Grand potential of free fermions on the bilayer square lattice with two types of bond at T = 1/2

The infinite bilayer square lattice has sites A and B in each cell (r₁,r₂). With a bare letter meaning cell 0, the bonds of type 1 are the translates of A–A(1,0), A–B and B–B(1,0); those of type 2 are the translates of A–A(0,1) and B–B(0,1). Spinless fermions hop with the one-particle matrix h, whose elements are −1 on type 1 and −2 on type 2, with site energies 2 on A and 0 on B measured from the chemical potential. With Boltzmann's constant 1, bound W = 1/2 − T ln 2 − Ω, where Ω is the grand potential per site.

Bounds are rounded outwards (lower ones down, upper ones up), and the gaps between them come from the printed numbers.

Over h's eigenvalues ε, Ω = ⟨ε⟩/2 − T⟨ln 2cosh(ε/2T)⟩. So W is the mean of g(x) = (1/2) ln cosh(√x) over the spectrum of x = h². As a sum of T ln(1 + x/ν²) over Matsubara frequencies ν, g has derivatives of alternating sign. The absolute entries of h map the site weights (2, 1) to (17, 8), at most 17/2 times as much, so x ≤ 289/4.

Summing the squares in a row of hᵏ gives the diagonal of h²ᵏ.
At A, h²: 3×2² + 3×1² = 15; h⁴: 15² + 2×8² + 10×4² + 3×2² + 2×1² = 527; h⁶: 72² + 2×66² + 2×42² + 35² + 6×24² + 12×12² + 2×8² + 8×6² + 2×3² + 2×1² = 24269.
At B, h²: 2×2² + 3×1² = 11; h⁴: 11² + 8×4² + 3×2² + 2×1² = 263; h⁶: 2×42² + 35² + 2×30² + 12×12² + 2×8² + 6×6² + 2×3² + 2² + 2×1² = 8649; h⁸: 263² + 2×184² + 4×144² + 2×136² + 132² + 2×128² + 2×58² + 10×48² + 6×32² + 8×24² + 4×16² + 2×12² + 6×8² + 2×4² + 2×1² = 349259.

For k = 0, 1, …, the moments mₖ = ⟨xᵏ⟩ begin 1, 13, 395, 16459, 809987, 43938183, 2531408021, 151657420277. The means of (289/4 − x)xᵏ begin 237/4, 2177/4, 48319/4, 1516703/4, 58333511/4, 2572502803/4.

A Gauss, Radau or Lobatto rule replaces the spectrum by a few weighted nodes with the same moments up to order K, fixing none, one or both ends of x's range as nodes. The others are the roots of a polynomial that is orthogonal under the weight which vanishes at those ends. The rule integrates a Hermite interpolant of g, whose remainder has one sign, so rules with a node at 0 give lower bounds and the others upper bounds.
K = 1: Lobatto gives (237/289) g(0) + (52/289) g(289/4), so W ≥ 0.702.
   Gauss gives g(13), so W ≤ 1.457.
K = 2: Radau gives (226/395) g(0) + (169/395) g(395/13), so W ≥ 1.030.
   Radau gives 0.9395 g(2177/237) + 0.06048 g(289/4) ≈ 1.0992 + 0.2361, so W ≤ 1.336.
K = 3: Lobatto gives 0.4807 g(0) + 0.4899 g(22.20) + 0.02944 g(289/4) ≈ 0 + 0.984 + 0.115, so W ≥ 1.099.
   Gauss, from the roots of 113x² − 5662x + 28971, gives 0.81277 g(5.7845) + 0.18723 g(44.322) ≈ 0.6990 + 0.5584, so W ≤ 1.258.
K = 4: Radau, from the roots of 3219x² − 223807x + 2724788, gives 0.3989 g(0) + 0.50811 g(15.736) + 0.09303 g(53.79) ≈ 0 + 0.8318 + 0.3089, so W ≥ 1.140.
   Radau, from the roots of x² − 37.8811x + 144.085, gives 0.72615 g(4.2893) + 0.2561 g(33.59) + 0.01775 g(289/4) ≈ 0.5060 + 0.6534 + 0.0693, so W ≤ 1.229.

Gaps are relative to the last row's midpoint, W ≈ 1.19, and some odd K are skipped.
K | W ≥ | W ≤ | gap/W
5 | 1.157 | 1.210 | 4.5%
6 | 1.170 | 1.202 | 2.7%
7 | 1.176 | 1.195 | 1.6%
8 | 1.180 | 1.192 | 1.0%
10 | 1.1835 | 1.1882 | 0.39%
12 | 1.1848 | 1.1868 | 0.17%
14 | 1.18536 | 1.18615 | 0.066%
16 | 1.18558 | 1.18592 | 0.029%
18 | 1.18567 | 1.18582 | 0.013%
20 | 1.185710 | 1.185773 | 0.0053%
These rules and 20 exact moments took 0.2 s. The high-temperature series begins 13/4 − 395/24 + 16459/90 − 13769779/5040 ≈ −2562, with growing terms. Over a range of T, K = 8 gives:
T | W ≥ | W ≤
2 | 0.651862 | 0.651866
1 | 0.95195 | 0.95263
1/2 | 1.180 | 1.192
1/4 | 1.309 | 1.348
1/8 | 1.375 | 1.434

Now reverse the hopping's sign on the A–A(1,0) bonds.
At A, h²: 3×2² + 3×1² = 15; h⁴: 15² + 2×8² + 10×4² + 2² + 2×1² = 519; h⁶: 72² + 2×66² + 2×40² + 31² + 6×24² + 8×12² + 2×8² + 6×6² + 2×2² + 4×1² = 23021.
At B, h²: 2×2² + 3×1² = 11; h⁴: 11² + 8×4² + 2² + 2×1² = 255; h⁶: 2×42² + 31² + 2×28² + 8×12² + 2×8² + 4×6² + 3×2² + 4×1² = 7497.
The moments become 1, 13, 387, 15259, 697011, 34870423, …, first differing at m₂. With the same K for both models, it takes K = 12 to prove that this raises Ω, by W ≤ 1.1841 against the old bound, W ≥ 1.1848.